Beyond T2 with three-electron density matrices: phenylacetylene (C₈H₆), (8e, 8o)

The model geometry is planar C2v, with these bond lengths in Å: C1–C2 1.20; C2–C3 1.42; C3–C4, C3–C8 1.39; C4–C5, C7–C8 1.38; C5–C6, C6–C7 1.39; C1–H1 1.05; C4–H2, C8–H6 1.08; C5–H3, C7–H5 1.08; C6–H4 1.08. Angles: C2–C1–H1 180°, C1–C2–C3 180°, C8–C3–C4 120°, C5–C4–C3 120°, H2–C4–C3 119°, H3–C5–C4 120°. H is the Coulomb Hamiltonian of 8 electrons in the 8 natural orbitals of a ¹A₁ CASSCF/6-31G solution, with 23 inner orbitals (13 a₁, 1 a₂, 2 b₁, 7 b₂) kept full. This finite model is defined by its integrals in double precision, and its lower bounds say nothing about the continuum.

Orbitals (C2v labels; main atomic weights):
1 (a₁): σ(C5–C6, C6–C7); C5/C7 2p 42%, C6 2s 39%
2 (b₂): σ(C5–C6, C6–C7); C6 2p 49%, C5/C7 2p 39%
3 (a₁): σ(C6–H4); C6 2p 47%, H4 1s 42%
4 (b₁): π(C5–C6, C6–C7); C6 2p 50%, C5/C7 2p 42%
5 (b₁): π*(C5–C6, C6–C7); C6 2p 47%, C5/C7 2p 38%
6 (a₁): σ*(C6–H4); H4 1s 51%, C6 2s 24%
7 (b₂): σ*(C5–C6, C6–C7); C6 2p 43%, C5/C7 2p 28%
8 (a₁): σ*(C5–C6, C6–C7); C5/C7 2p 26%, C6 2s 25%, C6 2p 22%

The determinant Φ with occupations |22220000⟩ lies at −306.2723 hartree. E is H's lowest singlet eigenvalue, in millihartree (mEh) from there, and −E will be called the correlation energy. How much of the gap that the two-electron conditions leave do the four three-electron conditions close, and which of them matter?

Energy bounds are rounded outwards (lower ones down, upper ones up). The gaps and percentages that follow come from the printed numbers, except the last sentence's shares, which are rounded to add up to 100%.

⟨H⟩ is linear in the one- and two-electron density matrices (the moments), so its minimum under conditions that every state obeys is a lower bound, here certified in interval arithmetic. The minimizing moments are called the optimum. With annihilators a, occupations n = a†a and their total N, ⟨B†B⟩ ≥ 0 for any linear combination B of monomials aa (D), a†a† (Q) or a†a (G). For aaa (T1) or a†aa (T2), the three-electron terms cancel in ⟨B†B + BB†⟩ ≥ 0. The moments are spin-invariant, and obey the sum rules ⟨X(N − 8)⟩ = ⟨XS_z⟩ = 0 for X = 1 or a†a.

Full CI (492 ¹A₁ functions) gives a state Ψ with the leading weights |22220000⟩ 0.957, |22202000⟩ 0.0094, |22020200⟩ 0.0065, |21211010⟩ 0.0054, |12211001⟩ 0.0038, |11220011⟩ 0.0027. Ψ proves E ≤ −84.7972 and is numerically exact, so a lower bound's gap to that is its own slack. With two-electron moments alone:
conditions | E ≥ | gap | gap over −E | seconds
DQG | −97.56 | 12.7628 | 15% | 0.2
DQG+T1 | −88.08 | 3.2828 | 3.9% | 0.4
DQG+T1+T2 | −85.094 | 0.2968 | 0.35% | 2.1

T1 and T2 each ask only that a sum of two squares be positive. With three-electron moments as further unknowns, each square can be held positive alone: ⟨B†B⟩ ≥ 0 for B of type aaa (D3) and a†a†a† (Q3), which add up to T1, and a†aa (E3) and a†a†a (F3), which add up to T2. The sum rules, now also with X = a†a†aa, tie the 56 electron triples to the 28 pairs. The unknowns grow from 352 to 4,488, and the new conditions are matrices of these sizes, by spatial symmetry.
operators | a₁ | a₂ | b₁ | b₂
D3, Q3, spin 1/2 | 52 | 32 | 42 | 42
D3, Q3, spin 3/2 | 12 | 16 | 14 | 14
E3, F3, spin 1/2 | 160 | 96 | 128 | 128
E3, F3, spin 3/2 | 64 | 48 | 56 | 56

Each line below adds some of them to DQG+T1+T2. An eigenvalue is the least value of a condition's mean square over B with coefficients of norm 1, and the last column has those below −10⁻⁵ of the conditions left out, at the optimum found. That optimum is uncertified. Its three-electron moments do not enter ⟨H⟩ and need not be unique, so one violated inequality can sometimes be mended at no cost, even where the whole condition cannot.
added | E ≥ | gap over −E | share of the DQG+T1+T2 gap closed | seconds | eigenvalues
D3 and Q3 | −85.094 | 0.35% | 0% | 73 | E3 −0.0019, F3 −0.0020
E3 | −84.8870 | 0.11% | 70% | 70 | Q3 −0.00042, F3 −0.00059
F3 | −84.8838 | 0.10% | 71% | 62 | D3 −0.00040, E3 −0.00064
E3 and F3 | −84.8258 | 0.034% | 90% | 71 | –
all four | −84.8253 | 0.033% | 91% | 74 | –

With D3 and Q3, the optimum violates F3, for example on orbitals 3 [σ(C6–H4)], 4 [π(C5–C6, C6–C7)] and 6 [σ*(C6–H4)]. Take B₁ = a†₄↑a†₆↑a₃↓ and B₂ = a†₃↑a†₄↑a₆↓.
rounded mean of | Ψ | optimum
B₁†B₁ = n₃↓(1−n₄↑)(1−n₆↑) = n₃↓ − n₃↓n₄↑ − n₃↓n₆↑ + n₃↓n₄↑n₆↑ | 0.01500 | 0.01528
B₂†B₂ = (1−n₃↑)(1−n₄↑)n₆↓ | 0.00016 | 0.00006
B₁†B₂ = (1−n₄↑)a†₃↑a†₃↓a₆↓a₆↑ | −0.00139 | −0.00124
In the last column the cross term's size exceeds the Cauchy–Schwarz limit √(0.01528×0.00006) = 0.00096. For B = B₁ + 9B₂, ⟨B†B⟩ = 0.01528 + 81×0.00006 − 18×0.00124 = −0.00218, against 0.00294 in Ψ. T2 lets this pass, because the optimum's ⟨BB†⟩ is about 77, which makes up for it. Imposing this 2×2 block alone gains next to nothing.

With E3, the optimum violates F3, for example on orbitals 1, 2 [σ(C5–C6, C6–C7)] and 7 [σ*(C5–C6, C6–C7)]. Take B₁ = a†₁↑a†₇↑a₇↓ and B₂ = a†₁↑a†₂↑a₂↓.
rounded mean of | Ψ | optimum
B₁†B₁ = (1−n₁↑)(1−n₇↑)n₇↓ = n₇↓ − n₁↑n₇↓ − n₇↑n₇↓ + n₁↑n₇↑n₇↓ | 0.00118 | 0.00118
B₂†B₂ = (1−n₁↑)(1−n₂↑)n₂↓ | 0.00013 | −0.00003
B₁†B₂ = (1−n₁↑)a†₂↑a†₇↓a₇↑a₂↓ | −0.00036 | −0.00036
The last column's −0.00003 for B₂ is already impossible, and the cross term makes it worse. For B = B₁ + 3B₂, ⟨B†B⟩ = 0.00118 − 9×0.00003 − 6×0.00036 = −0.00125, against 0.00019 in Ψ. T2 lets this pass, because the optimum's ⟨BB†⟩ is about 0.020, which makes up for it. Imposing this 2×2 block alone gives E ≥ −84.8866, closing 0.4% of the gap of that rung.

With F3, the optimum violates E3, for example on orbitals 1, 2 [σ(C5–C6, C6–C7)], 6 [σ*(C6–H4)] and 7, 8 [σ*(C5–C6, C6–C7)]. Take B₁ = a†₂↓a₆↑a₁↑, B₂ = a†₇↓a₈↑a₆↑ and B₃ = a†₆↓a₈↑a₇↑.
rounded mean of | Ψ | optimum
B₁†B₁ = n₁↑(1−n₂↓)n₆↑ = n₁↑n₆↑ − n₁↑n₂↓n₆↑ | 0.00053 | 0.00053
B₂†B₂ = n₆↑(1−n₇↓)n₈↑ | 0.00019 | 0.00019
B₃†B₃ = (1−n₆↓)n₇↑n₈↑ | 0.00015 | 0.00019
B₁†B₂ = −n₆↑a†₁↑a†₇↓a₈↑a₂↓ | −0.00024 | −0.00024
B₁†B₃ = a†₁↑a†₆↑a₂↓a†₆↓a₈↑a₇↑ = −a†₁↑a†₆↑a†₆↓a₈↑a₇↑a₂↓ | −0.00007 | −0.00007
B₂†B₃ = −n₈↑a†₆↑a†₆↓a₇↓a₇↑ | −0.00001 | −0.00022
For B = B₁ + 2B₂ + 2B₃, the last column gives ⟨B†B⟩ = 0.00053 + 4×0.00019 + 4×0.00019 − 4×0.00024 − 4×0.00007 − 8×0.00022 = −0.00095, against 0.00057 in Ψ. T2 lets this pass, because the optimum's ⟨BB†⟩ is about 0.044, which makes up for it. Imposing this 3×3 block alone gains next to nothing.

The optima can be compared with Ψ. In this selection, n with no arrow counts both spins, and S is an orbital's spin.
rounded mean of | Ψ | all four | DQG+T1+T2 | DQG
n₁ | 1.985 | 1.985 | 1.985 | 1.980
n₂ | 1.983 | 1.983 | 1.982 | 1.980
n₃ | 1.979 | 1.979 | 1.979 | 1.976
n₄ | 1.966 | 1.966 | 1.966 | 1.960
n₅ | 0.034 | 0.034 | 0.035 | 0.040
n₆ | 0.021 | 0.021 | 0.021 | 0.024
n₇ | 0.016 | 0.016 | 0.017 | 0.020
n₈ | 0.016 | 0.016 | 0.016 | 0.020
a†₅↑a†₅↓a₄↓a₄↑ | −0.097 | −0.097 | −0.098 | −0.108
a†₆↑a†₆↓a₃↓a₃↑ | −0.082 | −0.082 | −0.082 | −0.098
a†₇↑a†₇↓a₂↓a₂↑ | −0.048 | −0.048 | −0.048 | −0.050
S₄·S₅ | −0.007 | −0.007 | −0.007 | −0.006
S₂·S₇ | −0.005 | −0.005 | −0.005 | −0.005

So −84.8253 ≤ E ≤ −84.7972. The three-electron conditions divide the gap by about 0.2968/0.0281 = 11, for 35 times the run time. What is left is the sum of the certificate's squares in Ψ. In the one found, before rounding, F3 holds 49%, E3 holds 47%, Q3 holds 3% and the others 1%.